Ground-state positivity for an Ising model with transverse fields on some sites on a triangle

Each site has a spin ½ with Pauli matrices X, Y, Z, and a string is a product of these. Without a trial state, bound ⟨O⟩ from below in every ground state, for
  (a) H = 2Z₁Z₂ + Z₁Z₃ + 2Z₂Z₃ − 2X₂ − X₃
    O = X₂
  (b) H = −Z₁Z₂ − Z₁Z₃ − Z₂Z₃ − 2X₂
    O = Z₂Z₃
  (c) H = −Z₁Z₂ − Z₁Z₃ − Z₂Z₃ − X₁
    O = Z₁Z₃

Lower bounds are rounded down. Percentages come from the rounded numbers as printed.

(a) No operator A can lower a ground state's energy E₀, so ⟨A†[H, A]⟩ = ⟨A†(H − E₀)A⟩ ≥ 0. Write Re for the Hermitian part. Take
  A₁ = Y₂ + 2iZ₂
    [H, A₁] = −4iZ₁X₂ − 4iX₂Z₃ − 4iZ₂ − 8Y₂
    Re(A₁†[H, A₁]) = −16 − 4Z₁Z₂ − 4Z₂Z₃ + 20X₂
Let W = Re(A₁†[H, A₁]), and compare it with O term by term:
operator | coefficient in W | in 20·O
X₂ | 20 | 20
Z₁Z₂ | −4 | 0
Z₂Z₃ | −4 | 0
1 | −16 | 0
So 20·O = W + 16 + 4Z₁Z₂ + 4Z₂Z₃. As ⟨W⟩ ≥ 0 and no string's mean exceeds 1 in size, ⟨O⟩ ≥ (16 − 4 − 4)/20 = 2/5 = 0.4.

Numerically (uncertified) the least mean is 0.672, of which the bound proves 60%.

(b) A commutator with H has mean 0 in any eigenstate. Take
  A₁ = 4Y₂ − 11iX₂Z₃ + 4Z₁Y₂Z₃
    [H, A₁] = 16iZ₁X₂ − 22Z₁Y₂Z₃ + 16iX₂Z₃ − 22Y₂ − 16iZ₂ − 16iZ₁Z₂Z₃
    Re(A₁†[H, A₁]) = −352 + 370Z₁Z₂ − 352Z₁Z₃ + 370Z₂Z₃ + 128X₂ + 128Z₁X₂Z₃
  A₂ = Y₃ − iZ₁X₃
    [H, A₂] = −2Z₁Z₂Y₃ + 2iZ₂X₃ + 2iZ₁X₃ − 2Y₃
    Re(A₂†[H, A₂]) = −4 − 4Z₁Z₂ + 4Z₂Z₃ + 4Z₁Z₃
  i[H, Y₂Z₃]/2 = −Z₁X₂Z₃ − X₂ + 2Z₂Z₃, whose mean is 0
Let W = Re(A₁†[H, A₁]) + 88Re(A₂†[H, A₂]) + 128(i[H, Y₂Z₃]/2):
operator | in W | in 978·O
Z₂Z₃ | 370 + 88·4 + 128·2 = 978 | 978
Z₁Z₂ | 370 + 88·(−4) = 18 | 0
Z₁Z₃ | −352 + 88·4 = 0 | 0
X₂ | 128 + 128·(−1) = 0 | 0
Z₁X₂Z₃ | 128 + 128·(−1) = 0 | 0
1 | −352 + 88·(−4) = −704 | 0
So 978·O = W + 704 − 18Z₁Z₂. Thus ⟨O⟩ ≥ (704 − 18)/978 = 343/489 ≥ 0.7014.

Numerically the least mean is 0.707, of which the bound proves over 99%.

(c) Take
  A₁ = 9Y₁Z₃ − 10iX₁Z₂Z₃
    [H, A₁] = 18iX₁Z₂Z₃ − 20Y₁Z₃ + 18iX₁ − 20Y₁Z₂ − 18iZ₁Z₃
    Re(A₁†[H, A₁]) = −360 + 362Z₁Z₂ + 362Z₁Z₃ − 360Z₂Z₃ + 162X₁
  A₂ = 2Z₁Z₂Y₃ − 2iZ₂X₃ + X₁Y₃
    [H, A₂] = −4Y₃ + 4iZ₁X₃ + 2iY₁Z₂Y₃ + 4iZ₂X₃ − 4Z₁Z₂Y₃ + 2iX₁Z₂X₃
    Re(A₂†[H, A₂]) = −16 − 18Z₁Z₂ + 18Z₂Z₃ − 4X₁ + 16Z₁Z₃ + 4X₁Z₂Z₃
  i[H, Y₁Z₃]/2 = −X₁Z₂Z₃ − X₁ + Z₁Z₃, whose mean is 0
Let W = Re(A₁†[H, A₁]) + 20Re(A₂†[H, A₂]) + 80(i[H, Y₁Z₃]/2):
operator | in W | in 762·O
Z₁Z₃ | 362 + 20·16 + 80 = 762 | 762
Z₁Z₂ | 362 + 20·(−18) = 2 | 0
Z₂Z₃ | −360 + 20·18 = 0 | 0
X₁ | 162 + 20·(−4) + 80·(−1) = 2 | 0
X₁Z₂Z₃ | 20·4 + 80·(−1) = 0 | 0
1 | −360 + 20·(−16) = −680 | 0
So 762·O = W + 680 − 2Z₁Z₂ − 2X₁. Thus ⟨O⟩ ≥ (680 − 2 − 2)/762 = 338/381 ≥ 0.8871.

Numerically the least mean is 0.894, of which the bound proves over 99%.